A Delsarte–Yudin test of a Reed–Solomon code of length 5 and dimension 2 over GF(7) as a ground state of exp(−4r²) on S²⁹

N = 49 classical particles lie on the unit sphere in ℝ³⁰, and r is the chord between two. The energy E sums exp(−4r²) over all 1176 pairs, and E₀ is its minimum. The candidate is the values of all polynomials of degree below 2 over GF(7) at 5 fixed points, with each symbol replaced by a vertex of a regular simplex in ℝ⁶ centred at 0 and the whole vector normalized.

Bounds are rounded outwards (lower ones down, upper ones up). Unlike other decimals, differences from a bound (also as percentages) use its printed value.

Words that differ in w places have the inner product 1 − (7/30)w. Any 2 symbols determine a word, so inclusion–exclusion counts its partners as 30 at w = 4, 18 at w = 5.

With t = x·y = 1 − r²/2, a pair has f(t) = exp(8t − 8). The zonal polynomials of S²⁹ are P₁ = t, P₂ = (30t² − 1)/29, P₃ = (32t³ − 3t)/29, … Decimals are calculated from unrounded values, and then rounded.
t | partners n | f | P₂ | P₃
−1/6 | 18 | 8.8427×10⁻⁵ | −1/174 | 19/1566
1/15 | 30 | 0.00057183 | −13/435 | −643/97875
So E/N = ½ Σ n f = 0.0093733. The candidate's structure factors S_k = 1 + Σ n P_k are S₁ = 0, S₂ = 0, S₃ = 6664/6525, so it's a 2-design. Any configuration's S_k are sums of squares, and for h = Σ c_k P_k,
2E/N = 49c₀ − h(1) + Σ n (f − h) + Σ_(k≥1) c_k S_k.
A bound needs h ≤ f and c₁, c₂, … ≥ 0.

Interpolating f at its own −1/6, −1/6, 1/15, 1/15 gives Newton coefficients 8.8427×10⁻⁵, 0.00070742, 0.0058471, 0.020913, and h = 0.00071082 + 0.0047332 P₁ + 0.011043 P₂ + 0.018952 P₃. It proves E₀/N ≥ −0.00031, and misses the candidate by (c₃S₃)/2 ≈ 0.00968.

In an ideal 2-design, the 48 partners would have Σt = −1, Σt² = 19/30. Radau quadrature puts them at −1 and the root of 1410t + 11, that is at −1, −0.0078, with weights 0.63, 47.37. Let h touch f nearby. The divided differences of f at −1, 0, 0 are
order 0: 1.1254×10⁻⁷, 0.00033546, 0.00033546
order 1: 0.00033535, 0.0026837
order 2: 0.0023484
Newton's products expand as
t + 1 = 1 + P₁
(t + 1)t = 1/30 + P₁ + (29/30) P₂
So h = 0.00041374 + 0.0026837 P₁ + 0.0022701 P₂. The slack f − h = (t + 1)t² f⁽³⁾(ξ)/6 is nonnegative, like every derivative of f. Hence E₀/N ≥ (49c₀ − h(1))/2 ≈ (49 × 0.00041374 − 0.0053675)/2, and
0.00745 ≤ E₀/N ≤ 0.00938.

These bounds differ by 0.00193, which is 21% of the upper bound. Of the slack, 63.3% comes from t = −1/6 and 36.7% from t = 1/15. The candidate is not a ground state: numerical descent reaches a verified E/N ≤ 0.00765, which is below the candidate's E/N by 0.00172, or 89% of the gap. So 0.00745 ≤ E₀/N ≤ 0.00765.

Lower degrees give 0.0068 (degree 1, contacts at −0.021).